Raising a lower bound a few operators at a time: H₅⁻ as a trigonal bipyramid with edges of 1.00 Å

H₅⁻, as a trigonal bipyramid (apexes last) with edges of 1.00 Å. We keep all 6 electrons, in 5 atom-centred combinations of RHF/6-31G orbitals. They are 1 = s(H1), 2 = s(H2), 3 = s(H3), 4 = s(H4), 5 = s(H5).

Let a_p and b_p remove an up and a down electron from orbital p, and E_pq = a_p†a_q + b_p†b_q. Then H = Σ h_pq E_pq + ½ Σ (pq|rs) (E_pq E_rs − δ_qr E_ps) is defined by these rounded integrals, with h_pq = h_qp and (pq|rs) = (qp|rs) = (rs|pq). Any others are set to zero. That can drop small repulsion integrals. With that and the rounding, this H is only a model of the active space. Energies are in millihartree.
h11 = −2071, h22 = −2162, h33 = −2162, h44 = −1937, h55 = −1937, h12 = −249, h13 = −249, h14 = −212, h15 = −212, h23 = −154, h24 = −220, h25 = −220, h34 = −220, h35 = −220, h45 = 45
(11|11) = 617, (11|22) = 395, (11|33) = 395, (11|44) = 385, (11|55) = 385, (22|22) = 777, (22|33) = 408, (22|44) = 404, (22|55) = 404, (33|33) = 777, (33|44) = 404, (33|55) = 404, (44|44) = 743, (44|55) = 280, (55|55) = 743
(12|12) = 22, (13|13) = 22, (14|14) = 9, (15|15) = 9, (23|23) = 8, (24|24) = 8, (25|25) = 8, (34|34) = 8, (35|35) = 8, (45|45) = 8
(11|12) = 45, (11|13) = 45, (11|14) = 4, (11|15) = 4, (11|24) = 2, (11|25) = 2, (11|34) = 2, (11|35) = 2, (11|45) = 12, (22|12) = 65, (22|13) = 19, (22|23) = −3, (22|24) = 11, (22|25) = 11, (22|34) = 6, (22|35) = 6, (22|45) = 13, (33|12) = 19, (33|13) = 65, (33|23) = −3, (33|24) = 6, (33|25) = 6, (33|34) = 11, (33|35) = 11, (33|45) = 13, (44|12) = 25, (44|13) = 25, (44|14) = 3, (44|15) = −7, (44|23) = 2, (44|24) = 9, (44|25) = −4, (44|34) = 9, (44|35) = −4, (44|45) = 37, (55|12) = 25, (55|13) = 25, (55|14) = −7, (55|15) = 3, (55|23) = 2, (55|24) = −4, (55|25) = 9, (55|34) = −4, (55|35) = 9, (55|45) = 37
(12|13) = 7, (12|23) = −2, (12|24) = 2, (12|25) = 2, (12|45) = 3, (13|23) = −2, (13|34) = 2, (13|35) = 2, (13|45) = 3, (14|15) = −3, (24|25) = −3, (34|35) = −3

E₀ is the lowest energy of this finite-basis H for 6 electrons with total spin 0. ⟨H⟩ is linear in the moments γ_pq = ⟨E_pq⟩ and Γ(pq|rs) = ⟨E_pq E_rs⟩ − δ_qr γ_ps, the spin-free one- and two-electron reduced density matrices (RDMs). As H is real, we can take the state to be real, with γ_pq = γ_qp and Γ(pq|rs) = Γ(rs|pq) = Γ(qp|sr). Minimizing ⟨H⟩ over all values of the moments that meet a chosen set of necessary conditions is a semidefinite program, and gives a lower bound (the variational 2-RDM method, or bootstrap).

Our operators are the excitations E_pq, the triplet excitations M_pq = √6 b_p†a_q, the singlet pairs S_pq = b_q a_p + b_p a_q, the triplet pairs T_pq = √6 a_q a_p, the hole pairs S† and T†, and c_p = √2 a_p and c†. The square roots only clear fractions. Averaging a state over all directions of its spin leaves γ and Γ unchanged, so we always do so, for trial states too. Then γ and Γ determine the averages of our operators' products. Normal ordering gives
⟨E_pq†E_rs⟩ = δ_pr γ_qs + Γ(qp|rs)
⟨M_pq†M_rs⟩ = 3δ_pr γ_qs − Γ(qp|rs) − 2Γ(qs|rp)
⟨S_pq†S_rs⟩ = Γ(pr|qs) + Γ(ps|qr)
For holes, add 2δ_pq w_rs + 2δ_rs w_pq − δ_ps w_rq − δ_rq w_ps to each Γ(pq|rs), where w = δ − γ.

The N-representability conditions that we impose are:
- Sum rules, two for the number of electrons and one for the total spin: Σ γ_pp = 6, Σ_r Γ(pq|rr) = 5γ_pq and Σ_r Γ(pr|rq) = −γ_pq.
- Box bounds: 0 ≤ γ_pp ≤ 2, 0 ≤ Γ(pp|qq) ≤ 4, and any other γ is within ±1 and Γ within ±2.
- ⟨A†A⟩ ≥ 0 for each single operator A above.
- The square O†O has ⟨O†O⟩ ≥ 0 for every real combination O of the operators in a chosen basis, so that their moment matrix ⟨A†B⟩ is positive semidefinite. It has a block for each type of operator, and the constant 1 counts as type E. Complete blocks give the P (S, T), Q (S†, T†) and G (E, M) conditions.

This H is small enough to diagonalize, so we do that first. To make a trial state, we take the main kets of the exact lowest state, and optimize and round their amplitudes. This trial state, which we don't normalize, gives an upper bound. In its kets, pq creates the singlet pair a_p†b_q† + a_q†b_p†, and pp creates a_p†b_p†.
ψ = 100|11 23 45⟩ − 71|11 23 44⟩ − 71|11 23 55⟩ − 68|11 24 55⟩ − 68|11 25 44⟩ − 68|11 34 55⟩ − 68|11 35 44⟩ + 65|11 22 45⟩ + 65|11 33 45⟩ − 63|14 23 55⟩ − 63|15 23 44⟩ − 57|11 44 55⟩ − 47|11 22 44⟩ − 47|11 22 55⟩ − 47|11 33 44⟩ − 47|11 33 55⟩ + 44|12 44 55⟩ + 44|13 44 55⟩ − 37|23 44 55⟩ − 36|14 22 55⟩ − 36|14 33 55⟩ − 36|15 22 44⟩ − 36|15 33 44⟩ − 15|22 44 55⟩ − 15|33 44 55⟩ − 8|22 33 45⟩ + 8|22 34 55⟩ + 8|22 35 44⟩ + 8|24 33 55⟩ + 8|25 33 44⟩ − 7|12 33 45⟩ − 7|13 22 45⟩ + 6|22 33 44⟩ + 6|22 33 55⟩ + 5|12 33 44⟩ + 5|12 33 55⟩ + 5|13 22 44⟩ + 5|13 22 55⟩
Its energy is U ≈ −7318.600, and its correlation energy, counted from the determinant of its most occupied natural orbitals, is 47. The orbitals hold 1.68, 0.86, 0.86, 1.30 and 1.30 electrons. By the gap we mean U minus the lower bound, and by a gain or loss a rise or fall of the lower bound. We also solve with complete blocks beforehand, and use that bound and E₀ to judge our progress and decide when to stop.

We start with the operators that act only within orbitals {1} or {2, 3, 4, 5}:
Complete blocks: c, c†
Block E: all but E12, E13, E14, E15, E21, E31, E41 and E51
Block M: all but M12, M13, M14, M15, M21, M31, M41 and M51
Block S: all but S12, S13, S14 and S15
Block S†: all but S12†, S13†, S14† and S15†
Block T: all but T12, T13, T14 and T15
Block T†: all but T12†, T13†, T14† and T15†
The bound is then −8133.

At each step we look for single operators or small groups that would rule out the current minimizer, and shortlist them, mainly by cheap estimates that use ψ. We try each candidate by solving again, and keep the one that raises the bound most per operator. Those that we show or work through are picked afterwards: the winner, and a sample that favours large gains and violations. Choices are made before rounding, and ties or very near ties are broken arbitrarily. Gains, losses and computed bounds follow from the rounded gaps, so a very small gain or loss shows as zero. Moments, matrix entries, weights and other diagnostics are each rounded from unrounded values, so they can disagree in the last digits, or show as zero when small. Numbers are computed in floating point unless they are called proved. Proved bounds are rounded outwards, and the windows between them come from the printed numbers, as do percentages. By the minimizer we mean the optimal moments, taken near their analytic centre if they aren't unique.

The dual solution is a certificate: it writes ⟨H⟩ as the bound plus nonnegative terms, such as weighted squares. A term's slack is its value in ψ, so the slacks add up to the gap and show where the bound, or ψ, falls short. In a tight certificate, an operator's square can therefore have a large weight only if the operator nearly annihilates ψ. A certificate's split into squares isn't unique, so squares that we quote in different places can come from different splits.

Step 1. The gap is 814. We try 34 candidates, and show 15.
Terms with most slack, taking at most one from each block: 80(2 + Γ(12|22)) has 158; 80(2 + Γ(13|33)) has 158; 40(2 + Γ(11|12)) has 73.
(a) The minimizer has Γ(11|14) = −2 (0.39 in ψ; coefficient 8 in ⟨H⟩). For A = S11† and B = S14†,
⟨A†A⟩ = 4 − 4γ11 + 2Γ(11|11) = 0.00
⟨A†B⟩ = −2γ14 + 2Γ(11|14) = −4.89, ⟨B†B⟩ = 2 − γ11 − γ44 + Γ(11|44) + Γ(14|41) = 0.14
So O = A + B has ⟨O†O⟩ = −10, against 0.1 in ψ.
Adding S14† would constrain Γ(15|44), Γ(12|45), Γ(13|45), Γ(14|45) and 3 more, whose box-bound terms have slack 20 + 12 + 12 + 11 + 21 = 76. It gains 45.
(b) The minimizer has Γ(13|43) = −2 (−0.02 in ψ; coefficient 4 in ⟨H⟩) and Γ(13|53) = −2 (−0.02 in ψ; coefficient 4 in ⟨H⟩). For A = M13, B = M34 and C = M35,
⟨A†A⟩ = 3γ33 − 2Γ(11|33) − Γ(13|31) = 0.54
⟨A†B⟩ = −3Γ(13|43) = 6, ⟨B†B⟩ = 3γ44 − 2Γ(33|44) − Γ(34|43) = 1.52
⟨A†C⟩ = −3Γ(13|53) = 6, ⟨B†C⟩ = 3γ45 − 2Γ(33|45) − Γ(34|53) = −0.98, ⟨C†C⟩ = 3γ55 − 2Γ(33|55) − Γ(35|53) = 1.52
So O = A − 0.7B − 0.7C has ⟨O†O⟩ = −16, against 1.3 in ψ.
Adding M13 would constrain Γ(13|33), Γ(11|13), Γ(12|33), Γ(13|22) and 9 more, whose box-bound terms have slack 158 + 73 + 25 + 25 + 72 = 353. It gains 271.
(c) The minimizer has Γ(11|12) = −2 (−0.17 in ψ; coefficient 90 in ⟨H⟩) and Γ(13|22) = 2 (−0.12 in ψ; coefficient 38 in ⟨H⟩). For A = M21, B = M23 and C = M11,
⟨A†A⟩ = 3γ11 − 2Γ(11|22) − Γ(12|21) = 1.42
⟨A†B⟩ = 3γ13 − Γ(12|23) − 2Γ(13|22) = −6.03, ⟨B†B⟩ = 3γ33 − 2Γ(22|33) − Γ(23|32) = 1.33
⟨A†C⟩ = −3Γ(11|12) = 6, ⟨B†C⟩ = −Γ(11|23) − 2Γ(12|31) = 0.82, ⟨C†C⟩ = 3γ11 − 3Γ(11|11) = 1.87
So O = A + 0.8B − 0.7C has ⟨O†O⟩ = −16, against 3.0 in ψ.
Adding M21 would constrain Γ(12|22), Γ(11|12), Γ(12|33), Γ(13|22) and 9 more, whose box-bound terms have slack 158 + 73 + 25 + 25 + 72 = 353. It gains 256.
Gains from other candidates: E12 → 271; E13 → 271; E21 → 280; E31 → 280; E51 → 39; M12 → 271; M31 → 256; M51 → 46; S13 → 243; S12† → 240; S13† → 240; T14† → 5.
We keep E21, which moves an electron from s(H1) to s(H2).

In tables, O combines the new operators, and perhaps some already in the basis, so that its square has a negative average at the minimizer.

Step 2. The gap is 534. We try 32 candidates, and show 8.
Slack in each block or other part of the certificate, leaving out any that rounds to zero: box bounds 393, E 80, M 5, S 4, S† 30, c 9, c† 13.
The off-diagonal moments that lower the minimizer's energy most, relative to ψ, are Γ(13|33) = −2 (−0.03 in ψ; coefficient 130 in ⟨H⟩), Γ(11|13) = −2 (−0.17 in ψ; coefficient 90 in ⟨H⟩), γ13 = 0.00 (−0.19 in ψ; coefficient −498 in ⟨H⟩) and γ12 = −0.04 (−0.19 in ψ; coefficient −498 in ⟨H⟩).
The minimizer has Γ(13|34) = 1.88 (−0.26 in ψ; coefficient 4 in ⟨H⟩) and Γ(13|35) = 1.88 (−0.26 in ψ; coefficient 4 in ⟨H⟩). For A = E31, B = E34 and C = E35,
⟨A†A⟩ = γ11 + Γ(13|31) = 1.10
⟨A†B⟩ = γ14 + Γ(13|34) = 2.34, ⟨B†B⟩ = γ44 + Γ(34|43) = 0.84
⟨A†C⟩ = γ15 + Γ(13|35) = 2.34, ⟨B†C⟩ = γ45 + Γ(34|53) = 0.03, ⟨C†C⟩ = γ55 + Γ(35|53) = 0.84
So O = A − 0.7B − 0.7C has ⟨O†O⟩ = −4.6, against 1.0 in ψ.
Adding E31 would constrain Γ(13|33), Γ(11|13), Γ(13|22), Γ(13|45) and 5 more, whose box-bound terms have slack 126 + 43 + 25 + 12 + 45 = 251. It gains 286.
Other candidates:
add | O | ⟨O†O⟩ | in ψ | gain
E13 | E13 + 0.7 E33 − 0.6 E22 − 0.6 E32 | −6.6 | 0.61 | 282
M13 | M13 − 0.7 M34 − 0.7 M35 | −16 | 1.3 | 236
M31 | M31 + 0.8 M23 − 0.7 M11 | −16 | 3.5 | 217
M41 | M41 − 0.7 M11 − 0.7 M44 | −14 | 3.7 | 52
S13 | S13 + 0.8 S33 − 0.7 S34 | −10 | 0.7 | 213
S14 | S14 + 0.7 S33 − 0.7 S45 | −10 | 1.8 | 55
S15† | S11† + S15† | −10 | 0.1 | 74
We keep E31, which moves an electron from s(H1) to s(H3). The new certificate has E31 in the square of E22 − 0.79 E31 − 0.77 E33 − 2.36 + …, with weight 33, and its cross terms with E31 supply 40 of the coefficient 130 of Γ(13|33) in ⟨H⟩.

Step 3. The gap is 247.8. We try 34 candidates, and show 8.
Terms with most slack: the square of E22 − E33 + 0.41 E21 − 0.41 E31 + … with weight 56 has 76; 14(2 − Γ(14|55)) has 18.
Off the diagonal, the energy is lowered most by Γ(12|22) = −0.43 (−0.03 in ψ; coefficient 130 in ⟨H⟩), Γ(13|33) = −0.43 (−0.03 in ψ; coefficient 130 in ⟨H⟩) and γ12 = −0.10 (−0.19 in ψ; coefficient −498 in ⟨H⟩).
The minimizer has Γ(14|45) = 2 (−0.65 in ψ; coefficient 0 in ⟨H⟩), Γ(15|44) = 2 (0.73 in ψ; coefficient −14 in ⟨H⟩), Γ(11|44) = 1.74, Γ(14|41) = −0.89, Γ(44|55) = 1.39 and Γ(45|54) = 0.02. For O = S14 − 0.9 S45,
⟨O†O⟩ = [Γ(11|44) + Γ(14|41)] + 0.81[Γ(44|55) + Γ(45|54)] − 1.8[Γ(14|45) + Γ(15|44)] = 0.85 + 1.14 − 7.20 = −5.21, against 2.1 in ψ.
Adding S14 gains 27.6.
Other candidates:
add | O | ⟨O†O⟩ | in ψ | gain
E12 | E12 − 0.7 E33 + 0.7 E52 + 0.6 E32 + 0.5 E22 | −1.4 | 0.19 | 34.8
E13 | E13 − 0.7 E22 + 0.7 E53 + 0.6 E23 + 0.5 E33 | −1.4 | 0.19 | 34.8
E14 | E14 − 0.7 E54 − 0.7 E55 | −4.8 | 0.74 | 47.4
M14 | M11 − M14 | −12 | 1.0 | 64.4
M15 | M11 − M15 | −12 | 1.0 | 64.4
M41 | M41 − 0.7 M11 + 0.7 M55 | −13 | 5.8 | 44.0
T14† | T45† − 0.9 T14† | −1.9 | 0.01 | 6.4
We keep M14, which moves an electron from s(H4) to s(H1) and flips its spin. The operator M14 + 0.7 M54 puts an electron into the bonding combination of s(H1) and s(H5), φ1 + 0.7φ5 (where φ_p is orbital p), which already holds 1.99 electrons. So its square averages to only 0.045 in ψ, against 0.61 for M14 alone. The new certificate has M14 in the square of M14 + 0.56 M54 + 0.47 M55 − 0.3 M22 + …, with weight 6.2, and its cross terms with M14 supply all of the coefficient −14 of Γ(15|44) in ⟨H⟩.

Step 4. The gap is 183.4. We try 30 candidates.
Slack by part: box bounds 10, single operators 2, E 111, M 8, S 7, S† 23, T† 1, c 10, c† 11.
Terms with most slack: the square of E22 − E33 + 0.37 E21 − 0.37 E31 + … with weight 61 has 66; the square of S44† + S55† + 0.86 S11† − 0.35 S45† + … with weight 22 has 17.
Off the diagonal, the energy is lowered most by γ12 = −0.07 (−0.19 in ψ; coefficient −498 in ⟨H⟩), γ13 = −0.07 (−0.19 in ψ; coefficient −498 in ⟨H⟩) and Γ(12|22) = −0.38 (−0.03 in ψ; coefficient 130 in ⟨H⟩).
As a check, we then solve for each operator not yet in block E, with these gains: E12 → 27.4; E13 → 27.4; E14 → 34.9; E15 → 17.7; E41 → 16.0; E51 → 14.6.
And for each not yet in block M: M12 → 15.1; M13 → 15.1; M15 → 30.0; M21 → 15.1; M31 → 15.1; M41 → 19.0; M51 → 9.7.
And for each not yet in block S: S12 → 4.7; S13 → 4.7; S14 → 6.2; S15 → 25.7.
And for each not yet in block S†: S12† → 15.6; S13† → 15.6; S14† → 14.8; S15† → 29.2.
And for each not yet in block T: T12 → 0.2; T13 → 0.2; T14 → 0.4; T15 → 11.7.
And for each not yet in block T†: T12† → 5.2; T13† → 5.2; T14† → 2.0; T15† → 9.9.
The best of these is also the best of our candidates. We keep E14, which moves an electron from s(H4) to s(H1).

If a square averages to −v at the minimizer, forcing it up to zero should raise the bound by about kv²/2, where k is its stiffness. A new operator often gains more than that, since it allows other squares too. One extra solve gives the stiffness of every square: 1/k = gᵀ(∇²Φ)⁻¹g, where g is the gradient of that average with respect to the independent moments, and Φ = −μ Σ log det is the interior-point solver's barrier, summed over the blocks and scalar inequalities, at the central path's point with μ = gap/200. These estimates can be a poor guide, so we leave them out at steps where box bounds account for much of the gap.

Step 5. The gap is 148.5. We try 29 candidates, and show 6.
The minimizer has Γ(15|55) = 2 (0.32 in ψ; coefficient 6 in ⟨H⟩), γ11 = 1.46, γ15 = 0.52, γ55 = 1.21, Γ(15|51) = −0.73 and Γ(55|55) = 0.49. For O = E51 − 0.8 E55,
⟨O†O⟩ = [γ11 + Γ(15|51)] + 0.64[γ55 + Γ(55|55)] − 1.6[γ15 + Γ(15|55)] = 0.73 + 1.09 − 4.03 = −2.21, against 0.88 in ψ.
Adding E51 would give the enlarged matrix the lowest eigenvalue −2.1, whose eigenvector's square has stiffness 3.7, which suggests a gain of 8.2. It gains 23.7.
Other candidates:
add | lowest eigenvector of the enlarged matrix | eigenvalue −v | eigenvector's square in ψ | k | kv²/2 | gain
E15 | 0.7 E15 − 0.5 E55 − 0.3 E25 − 0.3 E35 + … | −1.9 | 0.22 | 4.4 | 7.9 | 29.6
M21 | 0.6 M21 − 0.4 M25 + 0.3 M55 + 0.3 M32 + … | −2.4 | 0.68 | 0.56 | 1.6 | 12.6
M51 | 0.7 M51 + 0.5 M55 − 0.2 M22 − 0.2 M33 + … | −3.8 | 1.4 | 0.34 | 2.5 | 8.7
S15 | 0.7 S15 − 0.7 S55 − 0.2 S45 − 0.09 S25 + … | −3.3 | 0.62 | 1.7 | 9.3 | 22.9
T12† | 0.7 T12† + 0.5 T23† − 0.5 T35† − 0.2 T25† + … | −0.82 | 0.027 | 0.85 | 0.3 | 2.7
We keep E15, which moves an electron from s(H5) to s(H1). The new certificate has E15 in the square of E14 + 0.82 E44 + 0.8 E15 − 2.52 + …, with weight 33, and its cross terms with E15 supply −133 of the coefficient −424 of γ15 in ⟨H⟩.

Step 6. The gap is 118.9. We try 26 candidates, and show 6.
Terms with most slack: the square of E55 − 0.65 E22 − 0.65 E33 − 0.54 E21 + … with weight 27 has 26; the square of S55† + 0.87 S22† + 0.87 S33† + 0.85 S44† + … with weight 17 has 18.
Off the diagonal, the energy is lowered most by γ12 = −0.05 (−0.19 in ψ; coefficient −498 in ⟨H⟩), γ13 = −0.05 (−0.19 in ψ; coefficient −498 in ⟨H⟩) and Γ(12|22) = −0.33 (−0.03 in ψ; coefficient 130 in ⟨H⟩).
The minimizer has Γ(13|33) = −0.33 (−0.03 in ψ; coefficient 130 in ⟨H⟩), Γ(12|33) = 0.32 (−0.12 in ψ; coefficient 38 in ⟨H⟩), Γ(23|32) = −0.06 (0.52 in ψ; coefficient 8 in ⟨H⟩), Γ(11|33) = 1.39, Γ(13|31) = −0.34, Γ(13|32) = 0.03, Γ(22|33) = 0.98, Γ(23|33) = 0.26 and Γ(33|33) = 0.33. For O = S33 + 0.7 S13 − 0.7 S23,
⟨O†O⟩ = 2Γ(33|33) + 0.49[Γ(11|33) + Γ(13|31)] + 0.49[Γ(22|33) + Γ(23|32)] + 2.8Γ(13|33) − 2.8Γ(23|33) − 0.98[Γ(12|33) + Γ(13|32)] = 0.66 + 0.51 + 0.45 − 0.92 − 0.73 − 0.34 = −0.37, against 0.61 in ψ.
Adding S13 would give eigenvalue −0.41 and stiffness 41, so we expect 3.4. It gains 6.0.
Other candidates:
add | eigenvector | −v | in ψ | k | kv²/2 | gain
M15 | 0.7 M15 − 0.4 M54 + 0.3 M55 − 0.3 M11 + … | −2.7 | 0.02 | 5.2 | 19 | 52.0
M51 | 0.6 M51 − 0.5 M45 + 0.3 M55 + 0.2 M25 + … | −1.8 | 0.42 | 4.7 | 7.6 | 9.9
S15 | 0.6 S55 − 0.6 S15 + 0.3 S45 − 0.3 S23 + … | −0.91 | 0.18 | 53 | 22 | 35.5
S12† | 0.6 S12† − 0.4 S33† − 0.4 S35† + 0.4 S22† + … | −1.0 | 0.06 | 16 | 8.0 | 10.0
S15† | 0.6 S15† + 0.6 S11† − 0.3 S55† + 0.2 S23† + … | −1.0 | 0.14 | 28 | 14 | 12.2
We keep M15, which moves an electron from s(H5) to s(H1) and flips its spin. The operator M15 + 0.7 M55 puts an electron into the bonding combination of s(H1) and s(H5), φ1 + 0.7φ5, which already holds 1.99 electrons. So its square averages to only 0.043 in ψ, against 0.61 for M15 alone. The new certificate has M15 in the square of M15 + 0.84 M55 + 0.62 M14 + 0.51 M44 + …, with weight 35.

Step 7. The gap is 66.9. We try 27 candidates, and show 9.
Slack by part: E 37, M 6, S 9, S† 13, c† 2.
Terms with most slack: the square of E22 − E33 − 0.6 E24 − 0.6 E25 + … with weight 46 has 12; the square of S45 + 0.73 S44 + 0.73 S55 − 0.41 S24 + … with weight 21 has 8.
Off the diagonal, the energy is lowered most by γ12 = −0.05 (−0.19 in ψ; coefficient −498 in ⟨H⟩), γ13 = −0.05 (−0.19 in ψ; coefficient −498 in ⟨H⟩), Γ(12|22) = −0.22 (−0.03 in ψ; coefficient 130 in ⟨H⟩) and Γ(13|33) = −0.22 (−0.03 in ψ; coefficient 130 in ⟨H⟩).
The minimizer has Γ(12|33) = 0.27 (−0.12 in ψ; coefficient 38 in ⟨H⟩) and Γ(12|43) = −0.31 (−0.04 in ψ; coefficient 0 in ⟨H⟩). For A = E12, B = E34, C = E35 and D = E33,
⟨A†A⟩ = γ22 + Γ(12|21) = 0.50
⟨A†B⟩ = Γ(12|43) = −0.31, ⟨B†B⟩ = γ44 + Γ(34|43) = 0.79
⟨A†C⟩ = Γ(12|53) = −0.31, ⟨B†C⟩ = γ45 + Γ(34|53) = −0.18, ⟨C†C⟩ = γ55 + Γ(35|53) = 0.79
⟨A†D⟩ = Γ(12|33) = 0.27, ⟨B†D⟩ = γ34 + Γ(33|34) = 0.43, ⟨C†D⟩ = γ35 + Γ(33|35) = 0.43, ⟨D†D⟩ = γ33 + Γ(33|33) = 1.28
So O = A + 0.8B + 0.8C − 0.7D has ⟨O†O⟩ = −0.43, against 0.53 in ψ.
Adding E12 would give eigenvalue −0.47 and stiffness 150, so we expect 17. It gains 16.5.
Other candidates:
add | eigenvector | −v | in ψ | k | kv²/2 | gain
E13 | 0.6 E13 − 0.4 E22 + 0.3 E24 + 0.3 E25 + … | −0.47 | 0.085 | 150 | 17 | 16.5
M12 | 0.7 M12 + 0.4 M23 − 0.3 M34 − 0.3 M35 + … | −1.5 | 0.24 | 12 | 14 | 15.0
M13 | 0.7 M13 + 0.4 M32 − 0.3 M24 − 0.3 M25 + … | −1.5 | 0.24 | 12 | 14 | 15.0
M21 | 0.6 M21 + 0.3 M32 − 0.3 M24 − 0.3 M25 + … | −0.59 | 0.58 | 28 | 4.9 | 6.5
M41 | 0.5 M41 − 0.4 M15 + 0.4 M11 − 0.4 M14 + … | −0.35 | 0.016 | 130 | 8.0 | 11.5
S12, S14, S15 | 0.5 S23 + 0.5 S14 + 0.5 S15 − 0.3 S12 + … | −0.69 | 0.13 | 56 | 13 | 26.6
S14, S15 | 0.5 S23 + 0.5 S14 + 0.5 S15 − 0.3 S45 + … | −0.61 | 0.070 | 95 | 18 | 22.2
T15† | 0.6 T15† + 0.5 T45† + 0.4 T24† + 0.4 T34† + … | −0.13 | 0.026 | 280 | 2.4 | 3.9
We keep E12, which moves an electron from s(H2) to s(H1). The operator E12 + 0.7 E42 puts an electron into the bonding combination of s(H1) and s(H4), φ1 + 0.7φ4, which already holds 1.99 electrons. So its square averages to only 0.020 in ψ, against 0.19 for E12 alone. The new certificate has E12 in the square of E33 − 0.99 E22 − 0.61 E12 − 0.57 E42 + …, with weight 24, and its cross terms with E12 supply 29 of the coefficient 130 of Γ(12|22) in ⟨H⟩.

Step 8. The gap is 50.4. We try 24 candidates.
As a check, we then solve for each operator not yet in block E, with these gains: E13 → 12.7; E41 → 11.6; E51 → 11.6.
And for each not yet in block M: M12 → 13.9; M13 → 2.4; M21 → 1.8; M31 → 1.7; M41 → 11.8; M51 → 11.8.
And for each not yet in block S: S12 → 0.4; S13 → 0.7; S14 → 4.1; S15 → 4.1.
And for each not yet in block S†: S12† → 2.0; S13† → 5.7; S14† → 6.0; S15† → 6.0.
And for each not yet in block T: T12 → 0.0; T13 → 0.5; T14 → 0.0; T15 → 0.0.
And for each not yet in block T†: T12† → 0.0; T13† → 0.2; T14† → 3.0; T15† → 3.0.
The best of these is also the best of our candidates. We keep M12, which moves an electron from s(H2) to s(H1) and flips its spin. The operator M12 + 0.7 M42 puts an electron into the bonding combination of s(H1) and s(H4), φ1 + 0.7φ4, which already holds 1.99 electrons. So its square averages to only 0.038 in ψ, against 0.43 for M12 alone. The new certificate has M12 in the square of M12 − 0.76 M14 − 0.76 M15 + 0.56 M42 − 0.49 M44 + …, with weight 14, and its cross terms with M12 supply 14 of the coefficient 50 of Γ(12|44) in ⟨H⟩.

Step 9. The gap is 36.5. We try 23 candidates, and show 8.
Slack by part: E 20.9, M 5.6, S 0.9, S† 9.0, T† 0.1.
Terms with most slack: the square of E44 − E55 + 0.5 E45 − 0.5 E54 + … with weight 120 has 6; the square of S44† + S55† + 0.68 S11† − 0.63 S45† + … with weight 20 has 6.
add | eigenvector | −v | in ψ | k | kv²/2 | gain
E41 | 0.6 E41 − 0.4 E44 + 0.4 E15 + 0.3 E14 + … | −0.12 | 0.026 | 560 | 4.0 | 8.1
E51 | 0.6 E51 − 0.4 E55 + 0.4 E14 + 0.3 E15 + … | −0.12 | 0.026 | 560 | 4.0 | 8.1
M21 | 0.5 M24 + 0.5 M25 − 0.4 M21 + 0.3 M33 + … | −0.16 | 0.045 | 120 | 1.5 | 2.4
M41 | 0.5 M41 − 0.4 M15 + 0.4 M11 − 0.3 M14 + … | −0.33 | 0.021 | 96 | 5.2 | 8.4
M51 | 0.5 M51 − 0.4 M14 + 0.4 M11 − 0.3 M15 + … | −0.33 | 0.021 | 96 | 5.2 | 8.4
S14 | 0.6 S44 + 0.5 S45 − 0.5 S14 − 0.2 S34 + … | −0.13 | 0.067 | 320 | 2.7 | 3.9
S15† | 0.7 S11† + 0.6 S15† + 0.2 S55† + 0.2 S33† + … | −0.20 | 0.038 | 150 | 3.0 | 4.0
T14† | 0.6 T35† + 0.5 T14† − 0.5 T45† + 0.3 T25† + … | −0.076 | 0.013 | 280 | 0.8 | 1.1
We keep M41, which moves an electron from s(H1) to s(H4) and flips its spin. The new certificate has M41 in the square of M44 + 0.74 M14 + 0.68 M45 − 0.49 M41 + …, with weight 29, and its cross terms with M41 supply −84 of the coefficient −424 of γ14 in ⟨H⟩.

Step 10. The gap is 28.09. We try 21 candidates, and show 10.
add | eigenvector | −v | in ψ | k | kv²/2 | gain
E13 | 0.6 E13 + 0.5 E33 + 0.3 E53 − 0.3 E32 + … | −0.14 | 0.019 | 180 | 1.8 | 3.07
E41 | 0.5 E41 − 0.5 E44 − 0.3 E45 + 0.2 E22 + … | −0.082 | 0.022 | 380 | 1.3 | 6.25
E51 | 0.5 E51 − 0.4 E55 + 0.3 E22 − 0.3 E23 + … | −0.081 | 0.028 | 230 | 0.75 | 3.76
M13 | 0.7 M13 + 0.6 M32 + 0.2 M52 + 0.2 M53 + … | −0.56 | 0.017 | 6.4 | 1.0 | 1.94
M51 | 0.5 M51 − 0.4 M54 − 0.3 M55 + 0.3 M11 + … | −0.17 | 0.028 | 190 | 2.7 | 3.60
S13 | 0.7 S33 + 0.4 S13 − 0.3 S35 − 0.3 S34 + … | −0.055 | 0.028 | 220 | 0.33 | 0.52
S14 | 0.7 S44 + 0.5 S45 − 0.4 S14 − 0.2 S34 + … | −0.084 | 0.024 | 540 | 1.9 | 4.20
S12† | 0.6 S33† − 0.6 S12† + 0.3 S35† − 0.2 S25† + … | −0.33 | 0.033 | 18 | 1.0 | 4.39
S14† | 0.6 S14† + 0.6 S11† + 0.3 S33† + 0.3 S35† + … | −0.075 | 0.0031 | 66 | 0.19 | 0.95
T12† | 0.6 T12† − 0.5 T23† − 0.4 T24† − 0.3 T25† + … | −0.12 | 0.005 | 240 | 1.7 | 2.64
We keep E41, which moves an electron from s(H1) to s(H4).

Step 11. The gap is 21.84. We try 21 candidates.
Slack by part: E 12.3, M 5.0, S 0.5, S† 3.7, T† 0.3.
Terms with most slack: the square of E33 + 0.84 E55 + 0.53 E25 − 1.63 + … with weight 62 has 4.1; the square of S55† + 0.94 S25† + 0.94 S35† + 0.92 S24† + … with weight 23 has 2.8; the square of M15 + 0.68 M55 + 0.57 M35 + 0.54 M25 + … with weight 33 has 2.7.
As a check, we then solve for each operator not yet in block E, with these gains: E13 → 3.64; E51 → 4.13.
And for each not yet in block M: M13 → 2.21; M21 → 1.26; M31 → 0.87; M51 → 1.96.
And for each not yet in block S: S12 → 0.94; S13 → 1.09; S14 → 1.28; S15 → 1.28.
And for each not yet in block S†: S12† → 3.58; S13† → 4.23; S14† → 2.35; S15† → 1.36.
And for each not yet in block T†: T12† → 1.54; T13† → 0.01; T14† → 0.18; T15† → 0.17.
The best of these is also the best of our candidates. We keep S13†, which puts a singlet pair into s(H1) and s(H3). The operator S13† + 0.7 S34† puts an electron into the bonding combination of s(H1) and s(H4), φ1 + 0.7φ4, which already holds 1.99 electrons. So its square averages to only 0.013 in ψ, against 0.20 for S13† alone. The new certificate has S13† in the square of S33† + 0.84 S35† + 0.72 S23† + 0.66 S34† + 0.33 S13† + …, with weight 39, and its cross terms with S13† supply 52 of the coefficient 130 of Γ(13|33) in ⟨H⟩.

Steps 12 to 21, showing only what we keep:
step | gap | add | O | ⟨O†O⟩ | in ψ | gain
12 | 17.61 | E51 | E51 − 0.9 E55 + 0.8 E11 − 0.7 E33 − 0.5 E23 − 0.5 E54 | −0.092 | 0.082 | 3.76
13 | 13.85 | S15† | S15† + 0.9 S11† + 0.7 S55† | −0.083 | 0.031 | 2.43
14 | 11.42 | S14† | S14† + 0.9 S11† + 0.6 S44† | −0.059 | 0.017 | 2.26
15 | 9.16 | S12† | S25† + 0.7 S12† − 0.7 S33† + 0.6 S22† − 0.6 S34† | −0.033 | 0.0077 | 1.73
16 | 7.43 | S14 | S44 + 0.8 S45 − 0.7 S14 − 0.4 S24 − 0.4 S34 + 0.1 S11 | −0.019 | 0.027 | 1.25
17 | 6.18 | S15 | S55 + 0.9 S45 − 0.6 S15 − 0.4 S25 − 0.4 S35 + 0.13 S44 | −0.0081 | 0.020 | 0.62
18 | 5.56 | E13 | (no short one found with round coefficients and a sizeable violation) | – | – | 0.59
19 | 4.97 | M51 | (no short one found with round coefficients and a sizeable violation) | – | – | 0.34
20 | 4.63 | S12, S13 | (no short one found with round coefficients and a sizeable violation) | – | – | 0.62
21 | 4.01 | M21, M31 | (no short one found with round coefficients and a sizeable violation) | – | – | 0.88

With 23 operators added, the bound is −7321.73 and the gap is 3.13. We stop here, because little is left to gain in this way.

To judge what completing one block would gain, we can add up kv²/2 over the negative eigenvectors that it would have at the last minimizer:
block | lowest eigenvalue | Σ kv²/2 | gain
M | −0.015 | 0.36 | 0.42
T | 0.0062 | 0 | 0.00
T† | −0.018 | 0.25 | 0.24
Completing every block, which gives all of P, Q and G, would leave a gap of 2.689. Adding the T1 and T2 conditions as well, ⟨O†O + OO†⟩ ≥ 0 for every cubic O, would leave 0.170.

A cheaper search takes the candidate with the highest score per operator at each step, without trying the others. Let −v be the lowest eigenvalue that the candidate's block would have at the minimizer, and s the average in ψ of that eigenvector's square. To offset the factors √6, we divide the violations in blocks M, T and T† by 3 before comparing them. From the same start, each score picks up to 13 operators, and stops sooner if it finds no candidate that fits. These are its picks, and the gap after each:
By the violation v: S14† → 769; S15† → 579; S12† → 347; S13† → 170.2; E12 → 119.6; E14 → 76.0; E15 → 38.3; E13 → 25.37; S14 → 19.76; S15 → 12.36; E21 → 8.96; E31 → 7.65; M41 → 6.95.
By the relative violation v/(v + s): T14† → 809; T15† → 802; S14† → 731; S15† → 509; E14 → 499; M14 → 477; T12† → 475; T13† → 437; M41 → 434; M15 → 430; E12 → 187.6; M13 → 76.2; S13 → 52.7.
By their product v²/(v + s): S14† → 769; S15† → 579; S12† → 347; S13† → 170.2; E12 → 119.6; E14 → 76.0; E15 → 38.3; E13 → 25.37; S14 → 19.76; S15 → 12.36; E21 → 8.96; E31 → 7.65; M41 → 6.95.
The search above left 11.42 after 13 operators.

The sum-of-squares certificate for the conditions that we chose, rounded to rational numbers and verified in exact arithmetic, proves E₀ ≥ −7321.74. These are some of its main squares:
weight | operator | slack
71 | S45 + 0.68 S44 + 0.68 S55 − 0.66 S14 + … | 0.33
71 | E44 − 0.7 E55 + 0.51 E45 − 0.93 + … | 0.29
69 | S22† + 0.74 S23† + 0.72 S24† + 0.72 S25† + … | 0.16
56 | S33† + 0.7 S34† + 0.7 S35† + 0.65 S23† + … | 0.15
23 | M22 + 0.87 M32 + 0.79 M33 + 0.61 M42 + … | 0.24
11 | M14 + M15 − 0.79 M44 − 0.79 M55 + … | 0.07
To see why E55 and E44 go together, note that E55|11 23 45⟩ = E44|11 23 45⟩. So this ket of ψ is annihilated by E55 − E44. Its square averages to 1.1 in ψ, against 2.1 for E55 alone.

With the trial state, we have proved −7321.74 ≤ E₀ ≤ −7318.60, a window of 3.14, or 6.7% of ψ's correlation energy. Our earlier diagonalization gave E₀ ≈ −7318.77, so the lower bound is off by 2.97 and the upper by 0.17.